Heat-bath dynamics of the paths of a 3-state Markov chain

A doubly infinite sequence of the letters a, b, c is a stationary Markov chain, whose transition matrix is [[2,1,1], [3,0,1], [2,0,2]]/4. At rate 1 each site is redrawn given all the others. Bound the generator's gap Δ in equilibrium.

All bounds are rounded outwards (lower ones down, upper ones up). The percentage width comes from the printed bounds, as does the percentage after “at least”, which is rounded down.

Minus the generator is H = Σhᵢ, with projectors hᵢ = 1 − (conditional average over site i). In each context, with a dot for that site, the odds of a:b:c are
4:3:2 in a·a
2:1:2 in a·c
3:0:1 in b·a
3:0:2 in b·c
1:0:1 in c·a
1:0:2 in c·c
Elsewhere its value is forced.
The moves connect all fillings of 2 or more sites, so only constants are invariant.

Path coupling gives Δ ≥ κ if a one-site difference between two copies always heals faster, by κ, than it spreads. The same update rule extends to forbidden configurations, so the copies may pass through those. The difference heals at rate 1, and spreads at the total variation by which it shifts a neighbour's law. When the site beyond is a, b, c, that is:
difference | left | right | worst total
a/b | 5/9, 1/4, 1/2 | 1/3, 0, 1/5 | 8/9
a/c | 8/45, 3/20, 1/6 | 1/3, 0, 4/15 | 23/45
b/c | 3/5, 2/5, 2/3 | 1/4, 0, 4/15 | 14/15
So κ = 1 − 14/15 = 1/15.

On 2 free sites (in parentheses) between fixed ones, the slowest blocks of H are
a(aa,ab,ac,ba,bc,ca,cc)a: [[200,−60,−40,−60,0,−40,0], [−80,120,−40,0,0,0,0], [−80,−60,248,0,−36,0,−72], [−80,0,0,165,−45,−40,0], [0,0,−72,−135,279,0,−72], [−80,0,0,−60,0,230,−90], [0,0,−72,0,−36,−90,198]]/180, characteristic polynomial x(x − 2)²(810x⁴ − 3240x³ + 4673x² − 2866x + 629), eigenvalues 0, 0.561, 0.804, 1.20, 1.44, …
c(aa,ab,ac,ca,cc)a: [[19,−6,−4,−9,0], [−8,12,−4,0,0], [−8,−6,26,0,−12], [−9,0,0,18,−9], [0,0,−6,−9,15]]/18, characteristic polynomial x(x − 1)(x − 2)(108x² − 216x + 85), eigenvalues 0, (18 − √69)/18, 1, (18 + √69)/18, 2
c(aa,ab,ac,ca,cc)c: [[33,−6,−12,−15,0], [−12,24,−12,0,0], [−12,−6,38,0,−20], [−15,0,0,35,−20], [0,0,−10,−10,20]]/30, characteristic polynomial x(x − 1)(x − 2)(90x² − 180x + 77), eigenvalues 0, (30 − √130)/30, 1, (30 + √130)/30, 2

A short certificate, checked exactly, is M = {h₁,h₂} + ΣᵢΣ_P aᵢ(P) Pᵢ ≥ 0, where h = ΣP, with one projector P for each context:
context | a₁, a₂ | 1 − Σa
a·a | 0.35, 0.47 | 0.18
a·c | 0.55, 0.27 | 0.18
b·a | 0.2, 0.62 | 0.18
b·c | 0.45, 0.37 | 0.18
c·a | 0.6, 0.22 | 0.18
c·c | 0.5, 0.32 | 0.18
The anticommutators have total weight 1 at distance 1, as in H², and farther terms commute and have products ≥ 0. So the translates of M add up to at most H² − 0.18H, and Δ ≥ 0.18.

The transfer matrix on a, b, c is [[2,1,1], [3,0,1], [2,0,2]]/4. From (4x + 1)(4x − 1)(x − 1) = 0 its top eigenvalue is 1, with left vector (8, 2, 5) and right (1, 1, 1). So P(aa) = 4/15, P(ab) = 2/15, P(ac) = 2/15, P(ba) = 1/10, P(bc) = 1/30, P(ca) = 1/6, P(cc) = 1/6.

Upper bounds. A test function Σₓe^(ikx)uₓ gives Δ ≤ f/S, its Dirichlet form over its variance, per site. Below, [w] is 1 where the string w occurs and 0 elsewhere. For u = [a] − [b] at k = π, f sums probability × rate × |change|² over one direction of each move that contributes: (b→a)a 1/10 × 4/9 × 4; (b→a)c 1/30 × 2/5 × 4; a(c→a)a 1/15 × 4/9 × 1; a(c→a)c 1/15 × 2/5 × 1; a(c→b)a 1/15 × 1/3 × 1; a(c→b)c 1/15 × 1/5 × 1; b(c→a)a 1/60 × 3/4 × 1; b(c→a)c 1/60 × 3/5 × 1; c(c→a)a 1/12 × 1/2 × 1; c(c→a)c 1/12 × 1/3 × 1. S is the Fourier sum of the covariances at all distances. The best few distinct bounds from each length of string, with k the best multiple of π/2 or π/3 for each u:
u | mean | covariance at distance 0, 1, … | k | S | f | Δ ≤
[b] | 2/15 | 26/225, −4/225, 13/1800 | π | 38/225 | 7/75 | 21/38
[c] | 1/3 | 2/9, 1/18, 1/72 | 0 | 10/27 | 397/2160 | 397/800
[a] − [b] | 2/5 | 38/75, −19/150, 19/600 | π | 38/45 | 0.415 | 0.492
[b] − [c] | −1/5 | 32/75, 7/75, 2/75 | 0 | 256/375 | 0.3482 | 0.511
[ab] | 2/15 | 26/225, −4/225, 13/1800 | π | 38/225 | 7/75 | 21/38
[ba] | 1/10 | 9/100, −1/100, 7/800 | π | 13/100 | 107/1200 | 107/156
[aba] | 1/10 | 9/100, −1/100, 7/800 | π | 13/100 | 107/1200 | 107/156
[ccc] | 1/12 | 11/144, 5/144, 1/72 | 0 | 79/432 | 41/240 | 369/395
Optimizing u on 2, 3, 4, 5, 6 sites (4, 10, 24, 58, 140 parameters, 0.1 s) gives Δ ≤ 0.4745, 0.46623, 0.46606, 0.46604, 0.46604 at k = π.

Lower bounds. Let εₘ be the least nonzero level of m consecutive terms with the worst fixed boundary. Terms more than 1 apart commute, so their products are ≥ 0, and ‖h‖ ≤ 1. Squaring the block and adding its translates, as Knabe did, then gives Δ ≥ (mεₘ − 1)/(m − 1). Gosset and Mozgunov's weights j(m + 1 − j) on the terms give (28/27)(ε₆ − 3/28) at m = 6. More flexibly, a semidefinite program makes Σᵢⱼhᵢhⱼ/(m − |i − j|) − γΣhᵢ/m + Y⊗1 − 1⊗Y ≥ 0 on the block, where Y acts on the excited states of m − 1 terms, within each class of strings that they connect. Over all translates Y cancels and only distant products are missing, so H² ≥ γH and Δ ≥ γ.
m | largest matrix | εₘ ≥ | that boundary | Knabe | Gosset–Mozgunov | unknowns in Y | γ | seconds
2 | 7 | 0.5385 | c…a | 0.077 | 0.077 | 10 | 0.339 | 0.05
3 | 17 | 0.5285 | a…a | 0.292 | 0.317 | 87 | 0.4570 | 0.08
4 | 41 | 0.4986 | c…a | 0.331 | 0.355 | 577 | 0.46507 | 0.3
5 | 99 | 0.4950 | a…a | 0.368 | 0.385 | 3532 | 0.46590 | 14
6 | 239 | 0.4864 | c…a | 0.383 | 0.393 | – | not run | 0.1

What mattered at m = 4. Each version of that inequality is limited by a worst block state (uncertified), whose products at distance 0, 1, … add up to about the best γ, in units of its energy. With Y = 0 it has 18, 27, 32, 23% of its energy on successive terms, whereas Y forces equal shares.
version | % of its energy in the leading contexts | products by distance | γ
Y = 0 | a·a: 47, c·a: 21, c·c: 15, a·c: 13, the rest: 4 | 1.000, −0.675, 0.011, 0.0001 | 0.336
no products beyond distance 1 | a·a: 61, a·c: 25, c·a: 5, c·c: 3, the rest: 6 | 1.000, −0.597 | 0.403
full | a·a: 63, a·c: 25, c·a: 4, c·c: 4, the rest: 4 | 1.000, −0.556, 0.021, 0.001 | 0.46507

So 0.46590 ≤ Δ ≤ 0.46604, a width of 0.030% of the upper bound. The level ε₆ exceeds Δ by at least 4.3%.